Quantum free energy of a triple well at T = 1/3

With ħ and Boltzmann's constant 1, H = p²/2 + V on the whole line, and V = x⁶ − 3x⁴ + (45/16)x². Bound F = −T ln Z, where Z = tr e^(−H/T).

Bounds are rounded outwards (lower ones down, upper ones up), and the gaps between them come from the printed numbers, unless stated otherwise.

Take a Gaussian state centred at 0 with variances 2/7 in x and 8/9 in p. By Wick, ⟨x⁶⟩ ≈ 0.3499, ⟨x⁴⟩ ≈ 0.2449 and ⟨x²⟩ ≈ 0.28571, so ⟨H⟩ ≈ 0.4444 + 0.3499 − 0.7347 + 0.8036 ≈ 0.8632. The variances' product is (n + ½)² = 16/63, and that Bose occupation n gives the entropy S = (n + 1)ln(n + 1) − n ln n ≈ 0.0258. Any state has ⟨H⟩ − TS ≥ F (Gibbs–Bogoliubov), so F ≤ 0.8546.

Oscillator states |n⟩ of frequency 5/3 have ⟨H⟩ ≈ 0.54n³ − 0.81n² + 1.981n + 0.8554, whose lowest values are 0.855, 2.566, 5.897, 14.088, 30.379. By Peierls's inequality their Boltzmann factors sum to at most Z, so all those with n ≤ 39 together give F ≤ 0.8535.

From below, V = (9/16)x² + P with P = (x²)(x² − 3/2)² ≥ 0. Dropping P lowers every level, and leaves a harmonic well with floor 0 and ω² = 9/8. The floor plus T ln(2 sinh(ω/2T)), about 0.5162, gives F ≥ 0.5162.

Golden–Thompson, tr e^(A+B) ≤ tr e^A e^B, puts F above its classical value: Z ≤ √(T/2π) ∫e^(−V/T). The first factor is 0.23033, and interval arithmetic puts the integral at most 0.7789, so F ≥ 0.5727. Keeping ω²x²/2 with the kinetic energy, for ω = 5/4, Mehler's kernel gives Z ≤ √(ω/(2π sinh(ω/T))) ∫exp((κx² − V)/T) with κ = ω²/2 − Tω tanh(ω/2T) ≈ 0.3837. The first factor is 0.09676, and with κ unrounded the integral is at most 1.1428, so F ≥ 0.7340.

Jensen's inequality for paths about their centroid (Feynman–Hibbs) smears V with variance 1/(12T) = 1/4 into x⁶ + (3/4)x⁴ + (9/8)x² + 3/8. The same formula then bounds Z from below, with an integral of at least 0.27629, so F ≤ 0.9182. Binding paths to their centroid with frequency ω = 5/3 (Feynman–Kleinert) cuts the variance to v = (T/ω²)(u coth u − 1) ≈ 0.1840702, where u = ω/2T, and adds T ln(sinh u/u) − ω²v/2 ≈ 0.03895. The potential is then about x⁶ − 0.2389x⁴ + 1.024x² + 0.3453. Unrounded, it gives an integral of at least 0.34169, so F ≤ 0.8474.

Another split, picked for its gap in a larger basis, is V = (91/48)x² − 121/54 + P with P = (x² + 2/3)(x² − 11/6)². Now keep P, and let Π project on the harmonic well's lowest states. The levels of ΠHΠ bound F from above. Replacing P by the smaller PΠ(ΠPΠ)⁻¹ΠP (Bazley–Fox) bounds it from below, and changes only finitely many harmonic levels, so the rest sum exactly. Gaps are relative to the estimated mean energy above V's minimum, Δ ≈ 0.845.
states | F ≥ | F ≤ | gap/Δ | time
2 | 0.787 | 0.867 | 9.5% | <0.01 s
4 | 0.793 | 0.848 | 6.5% | <0.01 s
6 | 0.815 | 0.835 | 2.4% | <0.01 s
8 | 0.819 | 0.832 | 1.5% | <0.01 s
12 | 0.8210 | 0.8227 | 0.20% | <0.01 s
16 | 0.82164 | 0.82212 | 0.057% | <0.01 s
24 | 0.821800 | 0.821834 | 0.0040% | <0.01 s
32 | 0.8218089 | 0.8218145 | 0.00066% | <0.01 s
With 12 states the first levels lie in [0.825, 0.827], [2.274, 2.285], [4.02, 4.07], [6.54, 6.64], [9.58, 9.94]. With the first split, 12 states would leave an unrounded gap of 1.6% of Δ.

These are the bounds on F over a range of temperatures, with each simple method's parameters chosen anew.
T | harmonic: F ≥ | classical: F ≥ | Mehler: F ≥ | 32 states | Gaussian: F ≤ | Peierls: F ≤ | Hibbs: F ≤ | Kleinert: F ≤
4/3 | −0.271 | 0.174 | 0.246 | [0.339, 0.340] | 0.497 | 0.451 | 0.361 | 0.357
2/3 | 0.378 | 0.569 | 0.669 | [0.749, 0.750] | 0.806 | 0.802 | 0.786 | 0.774
1/3 | 0.516 | 0.572 | 0.734 | [0.821, 0.822] | 0.855 | 0.854 | 0.919 | 0.848
1/6 | 0.530 | 0.429 | 0.700 | [0.826, 0.827] | 0.857 | 0.856 | 1.527 | 0.855
1/12 | 0.530 | 0.276 | 0.648 | [0.826, 0.827] | 0.857 | 0.856 | 9.190 | 0.856